Temple's bound for H₆⁵⁺ as a twisted trigonal prism

Nuclei 1–3 (charge 1) are at height z = 1.8, 1.8 from the z axis, at azimuths 15°, 135° and 255°; nuclei 4–6 (charge 1) are at height z = −1.8, 1.8 from the z axis, at azimuths −15°, 105° and 225°. They are held fixed. An electron in ℝ³, at distances r₁, …, r₆ from them, has H = −½Δ − 1/r₁ − … − 1/r₆ in atomic units. We enclose its ground energy E from a trial function's mean ⟨H⟩ and variance σ².

Bounds are rounded outwards (lower ones down, upper ones up), and gaps come from the printed numbers. Each basis's ⟨H⟩ and Eckart's numerator are rounded up, and ρ and Eckart's denominator down.

The point group D₃ makes all 6 sites equivalent. The distances, which the sums use unrounded, are
site | to 1 | to 2 | to 3 | to 4 | to 5 | to 6 | others' charge/distance, summed | ⟨H⟩ in its 1s orbital
1 | 0 | 3.12 | 3.12 | 3.72 | 4.41 | 5.01 | 1.34 | −1.83

The ground state has no node, so the group leaves it unchanged, and all trial functions below are invariant too. If ρ is at most the next level of that symmetry, then ⟨(H−E)(H−ρ)⟩ ≥ 0, so E ≥ ⟨H⟩ − σ²/(ρ − ⟨H⟩) once ⟨H⟩ < ρ. Birman–Schwinger with N Sturmian shells on each of the 6 sites and a bounded tail certifies these floors under the first three such levels:
N | lowest | second | third | time
2 | −3.57 | −2.49 | −2.39 | 10 ms
4 | −2.25 | −1.62 | −1.42 | 10 ms
6 | −2.14 | −1.44 | −1.27 | 20 ms
8 | −2.12 | −1.42 | −1.27 | 60 ms
12 | −2.12 | −1.41 | −1.26 | 0.5 s
16 | −2.110 | −1.404 | −1.259 | 4.0 s
So take ρ = −1.41.

As a first trial function u, add up
10e^(−0.3rᵢ²) + 8e^(−2rᵢ²) for i = 1–6.
With T = −½Δ and V = T − H, normalized u has ⟨T⟩ = 0.329, ⟨V⟩ = 2.356, ‖Tu‖² = 0.506, 2⟨Tu,Vu⟩ = 2.383 and ⟨V²⟩ = 6.257. So ⟨H⟩ is in [−2.027, −2.026] and σ² = ‖Hu‖² − ⟨H⟩² ≈ 0.506 − 2.383 + 6.257 − 4.108, from unrounded integrals, is at most 0.274, which gives E ≥ −2.027 − 0.274/0.616 ≥ −2.48.

Now give each site Gaussians with exponents 0.015×2.5ʲ, j = 0–31 for s, 1–10 for p, 1–6 for d and 2–4 for f, and keep their combinations of that symmetry; the interval integrals take 3.8 s. Temple uses the Ritz vector, and Lehmann's bound is Temple's maximized over the basis, which grows in j or in angular momentum, whichever gives the smaller σ². The split is the percentage of σ² within 0.15 of a site, from 0.15 to 1.5, and beyond 1.5 (uncertified).
basis | size | ⟨H⟩ | σ² ≤ | split | Temple | Lehmann | its gap/(−E)
s, j≤3 | 4 | −1.984 | 0.286 | 29/48/23 | −2.49 | −2.42 | 21%
sp, j≤3 | 13 | −2.057 | 0.191 | 37/51/12 | −2.36 | −2.28 | 11%
sp, j≤6 | 25 | −2.100 | 0.161 | 82/13/5 | −2.34 | −2.24 | 6.6%
sp, j≤10 | 41 | −2.1019 | 0.0427 | 75/6/19 | −2.164 | −2.156 | 2.6%
sp, j≤15 | 46 | −2.1019 | 0.0139 | 25/17/58 | −2.122 | −2.117 | 0.72%
spd, j≤15 | 76 | −2.10798 | 0.00394 | 83/3/14 | −2.1137 | −2.1134 | 0.26%
spd, j≤20 | 81 | −2.10798 | 0.00102 | 33/11/56 | −2.1095 | −2.1092 | 0.058%
spdf, j≤20 | 102 | −2.108236 | 0.000359 | 92/2/6 | −2.10876 | −2.10874 | 0.024%
spdf, j≤25 | 107 | −2.1082363 | 6.23×10⁻⁵ | 57/11/32 | −2.108326 | −2.108319 | 0.0039%
spdf, j≤31 | 113 | −2.1082363 | 3.08×10⁻⁵ | 12/23/65 | −2.108281 | −2.108274 | 0.0018%
In the last row Temple's bound is 3.08×10⁻⁵/0.698 ≈ 4.4×10⁻⁵ under ⟨H⟩, and beats the Sturmian floor −2.110.

Raising the top exponent from 1.4×10⁶ to 1.3×10⁸ divides σ² by 5.8 and lifts Temple's bound by 0.00043, while the unrounded ⟨H⟩ moves by less than 10⁻⁹. In the row sp, j≤6, Lehmann's vector cuts Temple's error, measured from −2.1082363, 1.8-fold although only 86% of it is the wanted state; 10% is the last row's second Ritz state, at −1.40.

Leaving out some of the 113 functions moves the two unrounded bounds as follows:
left out | ⟨H⟩ rises by | Lehmann falls by
j>10 | 8.2×10⁻⁶ | 0.014
exponents up to 0.0375 | 1.2×10⁻⁶ | 2.5×10⁻⁶
p | 0.0027 | 0.0073
d | 0.0028 | 0.0019
f | 0.00025 | 0.00035

The second level's floor from N = 2, −2.49, is under E itself and can't serve as ρ. With ρ = −1.62 from N = 4, Temple's last gap would be 6.3×10⁻⁵ in place of 4.4×10⁻⁵. Ignoring symmetry, ρ couldn't exceed the first excited level, about −1.934 (uncertified), which would widen the gap at least 4.0-fold. Lehmann's method with two levels under ρ = −1.26 gives E ≥ −2.108265. Its floor for the second level of this symmetry, with the second Ritz value, puts that level in [−1.4036, −1.4023], which is [0.7046, 0.7060] above E. By Eckart's inequality, at most (⟨H⟩ − E)/(ρ − E) ≤ 2.9×10⁻⁵/0.698 ≤ 4.2×10⁻⁵ of the last Ritz vector's squared norm lies outside the true state. Altogether −2.108265 ≤ E ≤ −2.1082363.